Confinement by zero-point motion across flat valleys

(a) A particle in four dimensions has H = −∇² + V with V = 2x²z² + x²u²/2 + 8y²z² + y²u²/2 + 18z²u² (ħ²/2m = 1). E₀ is its lowest energy. V vanishes along every axis. Show that the spectrum is discrete all the same, and enclose E₀.
(b) As in (a), with V = 2x²z² + x²u²/2 + 8y²z² + 2y²u² + 18z²u².
(c) As in (a), with V = 2x²z² + x²u²/2 + 8y²z² + 18y²u² + 18z²u².

Bounds are rounded outwards (lower ones down, upper ones up), and the constant 1.018 is rounded down. Percentage gaps come from the rounded numbers as printed.

(a) Split each term 2kx²y² of V into equal halves. One borrows a share s of y's kinetic energy, with −s∂²/∂y² + kx²y² ≥ √(sk)|x|, and the other borrows likewise from x. What is left separates, and −μ∂²/∂x² + g|x| ≥ 1.018(μg²)^(1/3) by the first zero of Ai′. That operator has a discrete spectrum, so H has too.

Let x lend 1/4, y lend 1/4, z lend 4/25 and u lend 4/25 to each term that contains it. Then
  x: μ = 1 − 2(1/4) = 1/2, g = √((4/25)·1) + √((4/25)·(1/4)) = 2/5 + 1/5 = 3/5, μg² = 9/50
  y: μ = 1 − 2(1/4) = 1/2, g = √((4/25)·4) + √((4/25)·(1/4)) = 4/5 + 1/5 = 1, μg² = 1/2
  z: μ = 1 − 3(4/25) = 13/25, g = √((1/4)·1) + √((1/4)·4) + √((4/25)·9) = 1/2 + 1 + 6/5 = 27/10, μg² = 9477/2500
  u: μ = 1 − 3(4/25) = 13/25, g = √((1/4)·(1/4)) + √((1/4)·(1/4)) + √((4/25)·9) = 1/4 + 1/4 + 6/5 = 17/10, μg² = 3757/2500
so E₀ ≥ 1.018[(9/50)^(1/3) + (1/2)^(1/3) + (9477/2500)^(1/3) + (3757/2500)^(1/3)] > 4.13.

Upper bound. Let ψ² be Gaussian with variances (α, β, δ, ε) and mean 0, so that its kinetic energy is 1/(4α) + 1/(4β) + 1/(4δ) + 1/(4ε). Here ⟨V⟩ = 2αδ + αε/2 + 8βδ + βε/2 + 18δε. With α = 2/3, β = 1/2, δ = 1/6 and ε = 1/4, E₀ ≤ (3/8 + 1/2 + 3/2 + 1) + (2/9 + 1/12 + 2/3 + 1/16 + 3/4) = 743/144 < 5.16.

So 4.13 ≤ E₀ ≤ 5.16, a gap of 20% of the upper bound.

(b) Let x lend 4/25, y lend 1/4, z lend 4/25 and u lend 4/25 to each term that contains it. Then
  x: μ = 1 − 2(4/25) = 17/25, g = √((4/25)·1) + √((4/25)·(1/4)) = 2/5 + 1/5 = 3/5, μg² = 153/625
  y: μ = 1 − 2(1/4) = 1/2, g = √((4/25)·4) + √((4/25)·1) = 4/5 + 2/5 = 6/5, μg² = 18/25
  z: μ = 1 − 3(4/25) = 13/25, g = √((4/25)·1) + √((1/4)·4) + √((4/25)·9) = 2/5 + 1 + 6/5 = 13/5, μg² = 2197/625
  u: μ = 1 − 3(4/25) = 13/25, g = √((4/25)·(1/4)) + √((1/4)·1) + √((4/25)·9) = 1/5 + 1/2 + 6/5 = 19/10, μg² = 4693/2500
so E₀ ≥ 1.018[(153/625)^(1/3) + (18/25)^(1/3) + (2197/625)^(1/3) + (4693/2500)^(1/3)] > 4.35.

Upper bound. Here ⟨V⟩ = 2αδ + αε/2 + 8βδ + 2βε + 18δε. With α = 2/3, β = 1/3, δ = 1/6 and ε = 1/3, E₀ ≤ (3/8 + 3/4 + 3/2 + 3/4) + (2/9 + 1/9 + 4/9 + 2/9 + 1) = 43/8 < 5.38.

So 4.35 ≤ E₀ ≤ 5.38, a gap of 19% of the upper bound.

(c) Let x lend 4/25, y lend 9/25, z lend 4/25 and u lend 4/25 to each term that contains it. Then
  x: μ = 1 − 2(4/25) = 17/25, g = √((4/25)·1) + √((4/25)·(1/4)) = 2/5 + 1/5 = 3/5, μg² = 153/625
  y: μ = 1 − 2(9/25) = 7/25, g = √((4/25)·4) + √((4/25)·9) = 4/5 + 6/5 = 2, μg² = 28/25
  z: μ = 1 − 3(4/25) = 13/25, g = √((4/25)·1) + √((9/25)·4) + √((4/25)·9) = 2/5 + 6/5 + 6/5 = 14/5, μg² = 2548/625
  u: μ = 1 − 3(4/25) = 13/25, g = √((4/25)·(1/4)) + √((9/25)·9) + √((4/25)·9) = 1/5 + 9/5 + 6/5 = 16/5, μg² = 3328/625
so E₀ ≥ 1.018[(153/625)^(1/3) + (28/25)^(1/3) + (2548/625)^(1/3) + (3328/625)^(1/3)] > 5.09.

Upper bound. Here ⟨V⟩ = 2αδ + αε/2 + 8βδ + 18βε + 18δε. With α = 4/5, β = 1/5, δ = 1/5 and ε = 1/5, E₀ ≤ (5/16 + 5/4 + 5/4 + 5/4) + (8/25 + 2/25 + 8/25 + 18/25 + 18/25) = 2489/400 < 6.23.

So 5.09 ≤ E₀ ≤ 6.23, a gap of 18% of the upper bound.